Exactly solvable pieces for the spin-1/2 Heisenberg model on the plaquette square lattice, J = (1, 1/2)

Spins 1/2 sit on the infinite plaquette square lattice. Its 2D cell has four sites (A1 to A4), and A2(0,−1) is A2 shifted by (0,−1) cells. Each cell's eight bonds form two symmetry classes:
class 1, J₁ = 1: A1–A2, A1–A4, A2–A3, A3–A4 (making squares)
class 2, J₂ = 1/2: A1–A2(0,−1), A1–A4(−1,0), A2–A3(−1,0), A3–A4(0,1) (making squares)
H = Σ J Sᵢ·Sⱼ counts each bond once, with ħ = 1. Bound the ground-state energy per site, e.

Decimal bounds are rounded outwards (lower ones down, upper ones up). Gaps and percentages come from the printed numbers.

Let cₖ be the mean of ⟨S·S⟩ over class k. The classes have 1 and 1 bonds per site, so e = c₁ + (1/2)c₂. An operator inequality on a small piece, averaged over its symmetry copies, constrains c₁ and c₂ in any state. Minimizing e under such constraints gives a lower bound. A piece's sites are numbered as listed, and a sum of spins shares its letter with its quantum number.

Single bonds allow −3/4 ≤ c₁, c₂ ≤ 1/4, so e ≥ −9/8, with the optimum c = (−3/4, −3/4).

Stars.
(a) On the three-arm star {A1, A2, A4, A2(0,−1)}, K = S₂+S₃+S₄ and T = S₁+K give S₁·K = (1/2)T(T+1) − (1/2)K(K+1) − 3/8, with minimum −5/4 at (K, T) = (3/2, 1) (next −3/4 at (1/2, 0), then 1/4 at (1/2, 1)). Its bonds 1–2, 1–3 (class 1) and 1–4 (class 2) give 2c₁ + c₂ ≥ −5/4, which the last optimum's −9/4 violates.
By (a), e = (1/2)(2c₁ + c₂) ≥ −5/8, now at c = (−1/2, −1/4).

Complete multipartite pieces.
(b) On the square {A1, A3, A2, A4} (opposite corners first), K = S₁+S₂, L = S₃+S₄ and T = K+L give K·L = (1/2)T(T+1) − (1/2)L(L+1) − (1/2)K(K+1), with minimum −2 at (K, L, T) = (1, 1, 0) (next −1 at (1, 1, 1)). Its four bonds of class 1 give 4c₁ ≥ −2, which the last optimum's −2 just meets.
They gain nothing, as c = (−1/2, −1/4) still satisfies all 3 inequalities kept for these pieces. The others are 2c₁ + 2c₂ ≥ −2, from equal weights on the square {A1, A3(−1,0), A2, A4(−1,0)} (opposite corners first); and 4c₂ ≥ −2, from equal weights on the square {A1, A3(−1,−1), A2(0,−1), A4(−1,0)} (opposite corners first).

Trial states give upper bounds.
Put A2 and A4 down and A1 and A3 up in every cell. Then 4 of 4 and 4 of 4 bonds are antiparallel, so c = (−1/4, −1/4) and e ≤ −3/8 = −0.375.
On each antiparallel bond of class 1, with i up and j down, now apply exp(−2iθ SˣᵢSʸⱼ), and write s = sin θ, u = cos θ. These gates commute, and a partner of spin S shortens a site's mean spin by u^(2S). Summing 2S over a site's partners gives m = 2. With g = uᵐ⁻¹, a gated bond's ⟨S·S⟩ is multiplied by gᵢgⱼ + s(gᵢ + gⱼ), and any other's by u^(2S) for each partner that its ends don't share:
  c₁ = −(1/4)u² − (1/2)su
  c₂ = −(1/4)u⁴
At s = 0.4, c ≈ (−0.3933, −0.1764) and e ≤ −0.4815.
Or isolate the square {A1, A3, A2, A4}, repeated in every cell. Rotation-averaged ground states make all other bonds vanish. On {A1, A3, A2, A4}, the levels are those of (b). So e ≤ (−2)/4 = −1/2 = −0.5.

Each row keeps the pieces above it, except in the last column. Gaps run from the exact fractions above to the −1/2 of the product of pieces, relative to its magnitude.
pieces added | inequalities kept for these pieces (the strongest for each left side) | e ≥ | gap | e ≥ from these and single bonds
single bonds | 4 | −1.1250 | 125% | −1.1250
stars | 5 | −0.6250 | 25% | −0.6250
complete multipartite pieces | 3 | −0.6250 | 25% | −0.7500
The last column also rests on:
  for complete multipartite pieces, e = (1/8)(4c₁) + (1/4)(2c₁ + 2c₂) ≥ −1/4 − 1/2 = −3/4
Of the inequalities kept in all rows together, four aren't printed above, as no bound in the table needs them.

So −0.6250 ≤ e ≤ −0.5000. With e ≤ −1/2, single bonds and the lettered inequalities force −0.500 ≤ c₁ ≤ −0.125; c₂ ≤ 0.000.

Varying J₂ alone also uses:
  c₁ + 2c₂ ≥ −5/4, from equal weights on the three-arm star {A1, A2, A2(0,−1), A4(−1,0)}
  2c₁ + 2c₂ ≥ −3/2, from equal weights on the four-arm star {A1, A2, A4, A2(0,−1), A4(−1,0)}
The bound is then a broken line:
J₂ | optimal c | e ≥
0 to 1 | (−1/2, −1/4) | −1/2 − (1/4)J₂
1 to 2 | (−1/4, −1/2) | −1/4 − (1/2)J₂